Klein–Gordon levels of a spinless particle in the Yukawa potential, from both sides

In the continuum in three dimensions (ħ = c = 1, unit mass), (E − V)²ψ = (1 − ∇²)ψ with V = −1.2e^(−0.06r)/r. The less singular solution is taken at r = 0. Bound the lowest positive E for ℓ = 1, ℓ = 2 and ℓ = 3. Errors are relative to the binding energy 1 − E.

Bounds are rounded outwards (lower ones down, upper ones up). Errors come from the printed numbers.

In each sector, and for any φ(r), completing a square gives 1 − ∇² ≥ M = 1 + φ′ + (2ℓ + 2)φ/r − φ². A solution needs (E − V)² ≥ M somewhere, and V ≤ 0, so E ≥ inf L with L = V + √M. From above, a trial energy E < 1 is at or above the level once ⟨(E − V)²⟩ ≥ 1 + ⟨p²⟩ in some state, so any reduced radial function u gives E ≤ ⟨V⟩ + √(1 + ⟨p²⟩ − ⟨V²⟩ + ⟨V⟩²). From a simple start, and with coefficients from convex optimization, each step adds the term that does best and can be rounded and proved in interval arithmetic, with near ties going to the shorter formula. A few of the others, picked by rank, are compared with it, using unrounded and uncertified optima. The tables give L at a few radii, the lower bound's error, and the time to round and prove it. Errors are measured from the middle of a validated node count's interval.

Take ℓ = 1. As V ≥ −1.2/r, N = ½ + √(2.25 − 1.44) ≈ 1.40000 gives E ≥ N/√(N² + 1.44) ≥ 0.759 (38%).
1. With φ = 0.7/r + 0.58, M = 1.61/r² + 1.508/r + 0.6636 and L ≥ 0.812, tightest at r ≈ 1.3.
2. Adding r/(10 + r) removes 89% of the error. That gain would be 96% as large with e^(−0.1r) and 45% with 1/(1 + r). With φ = 0.6/r + 0.657 − 0.091r/(10 + r), M = 1.44/r² + 1.8396/r + 0.568351 − 0.3458/(10 + r) + 0.119574r/(10 + r) + 0.091r/(10 + r)² − 0.008281r²/(10 + r)² and L ≥ 0.8244, tightest at r ≈ 2.1 and ∞.
3. Adding e^(−0.2r) removes 99% of the error. That gain would be 99.7% as large with r e^(−0.1r) and 55% with 1/√r. With φ = 0.6/r + 0.703 − 0.1401r/(10 + r) − 0.05644e^(−0.2r), φ′ + 4φ/r = 1.8/r² + 2.812/r − 0.2802(25 + 2r)/(10 + r)² + 0.011288(r − 20)e^(−0.2r)/r and L ≥ 0.825945, tightest at r ≈ 1.3 and 4.1.
A node count gives 0.82596232 < E < 0.82596233.
step | L(0.4) | L(1.2) | L(2.4) | L(4.1) | L(7) | error | time
1 | 0.879 | 0.813 | 0.821 | 0.833 | 0.842 | 8.0% | 40 ms
2 | 0.8313 | 0.8256 | 0.8245 | 0.8267 | 0.8309 | 0.90% | 70 ms
3 | 0.826054 | 0.825947 | 0.825957 | 0.825945 | 0.826098 | 0.010% | 0.2 s
u = r² e^(−0.87r) has ⟨p²⟩ = 0.7569, ⟨V⟩ ≈ −0.45580 and ⟨V²⟩ ≈ 0.29743, so the root is about 1.29121 and E ≤ 0.8355 (5.5%). u = r^1.4 e^(−0.64r) has ⟨p²⟩ ≈ 0.87771429, ⟨V⟩ ≈ −0.48253372 and ⟨V²⟩ ≈ 0.39838170, so the root is about 1.30849967 and E ≤ 0.8259660 (0.0021%). The Schrödinger level, near 0.8837 with its rest mass, is too high by about 33%.

Take ℓ = 2. As V ≥ −1.2/r, N = ½ + √(6.25 − 1.44) ≈ 2.69317 gives E ≥ N/√(N² + 1.44) ≥ 0.9134 (197%).
1. With φ = 1/r + 0.268, M = 4/r² + 1.072/r + 0.928176 and L ≥ 0.9634, tightest at r ≈ 5.2 and ∞.
2. Adding r/(100 + r²) removes 90% of the error. That gain would be 99.8% as large with r e^(−0.1r). With φ = 0.7/r + 0.24 + 1.77r/(100 + r²), M = 3.01/r² + 1.104/r + 0.9424 + 9.912/(100 + r²) − 0.8496r/(100 + r²) − 6.6729r²/(100 + r²)² and L ≥ 0.9701, tightest at r ≈ 4.2 and 11.
3. Adding r e^(−0.5r) removes 85% of the error. That gain would be 92% as large with 1/(20 + r). With φ = 0.407/r + 0.24 + 2.176r/(100 + r²) + 0.084r e^(−0.5r), φ′ + 6φ/r = 2.035/r² + 1.44/r + 10.88(140 + r²)/(100 + r²)² + 0.042(14 − r)e^(−0.5r) and L ≥ 0.97074, tightest at r ≈ 5.1 and 12.
A node count gives 0.9708531 < E < 0.9708532.
step | L(2) | L(5) | L(8) | L(12) | L(20) | error | time
1 | 1.0376 | 0.9635 | 0.9677 | 0.9737 | 0.9778 | 26% | 40 ms
2 | 0.99212 | 0.97035 | 0.97045 | 0.97015 | 0.97202 | 2.6% | 0.1 s
3 | 0.97106 | 0.97074 | 0.97085 | 0.97075 | 0.97180 | 0.39% | 0.3 s
u = r³ e^(−0.41r) has ⟨p²⟩ = 0.1681, ⟨V⟩ ≈ −0.107357 and ⟨V²⟩ ≈ 0.016304, so the root is about 1.078574 and E ≤ 0.97122 (1.3%). u = r^2.56 e^(−0.351r) has ⟨p²⟩ ≈ 0.1700742, ⟨V⟩ ≈ −0.1081148 and ⟨V²⟩ ≈ 0.0175593, so the root is about 1.0789827 and E ≤ 0.970868 (0.051%).

Take ℓ = 3. As V ≥ −1.2/r, N = ½ + √(12.25 − 1.44) ≈ 3.78786 gives E ≥ N/√(N² + 1.44) ≥ 0.9533 (13100%).
1. With φ = 0.23/r + 0.0276 + 0.2622e^(−0.02r), M = 1.5571/r² + 0.208104/r + 0.99923824 + 1.976988e^(−0.02r)/r − 0.01971744e^(−0.02r) − 0.06874884e^(−0.04r) and L ≥ 0.999615, tightest at r ≈ 21.
2. Adding r/(50 + r) removes 72% of the error. That gain would be 73% as large with r/(10000 + r²). With φ = 0.2122/r + 0.14 + 0.1555e^(−0.02r) − 0.1387r/(50 + r), φ′ + 8φ/r = 1.4854/r² + 1.12/r + 0.00311(400/r − 1)e^(−0.02r) − 0.2774(225 + 4r)/(50 + r)² and L ≥ 0.9996366, tightest at r ≈ 13 and 30.
3. Adding r/√(2500 + r²) removes 94% of the error. That gain would be 82% as large with r/(2500 + r²). With φ = 0.2122/r + 0.213 + 0.08112e^(−0.02r) − 0.14265r/(50 + r) − 0.059203r/√(2500 + r²), φ′ + 8φ/r = 1.4854/r² + 1.704/r + 0.0016224(400/r − 1)e^(−0.02r) − 0.2853(225 + 4r)/(50 + r)² − 0.236812(5625 + 2r²)/(2500 + r²)^(3/2) and L ≥ 0.99964455, tightest at r ≈ 10, 21 and 42.
A node count gives 0.999645025 < E < 0.999645026.
step | L(7) | L(13) | L(21) | L(33) | L(60) | error | time
1 | 0.999647 | 0.999627 | 0.999616 | 0.999659 | 0.999897 | 8.5% | 0.1 s
2 | 0.9997006 | 0.9996370 | 0.9996402 | 0.9996379 | 0.9997369 | 2.4% | 0.2 s
3 | 0.99964694 | 0.99964478 | 0.99964455 | 0.99964484 | 0.99965071 | 0.13% | 0.4 s
u = r^2.87 e^(−0.152r) has ⟨p²⟩ ≈ 0.04563464, ⟨V⟩ ≈ −0.02260036 and ⟨V²⟩ ≈ 0.00101048, so the root is about 1.02231841 and E ≤ 0.999719 (21%).

Without the node counts, the best bounds above put the steps from one of these levels to the next between 0.14477 and 0.14493, and between 0.02877 and 0.02898.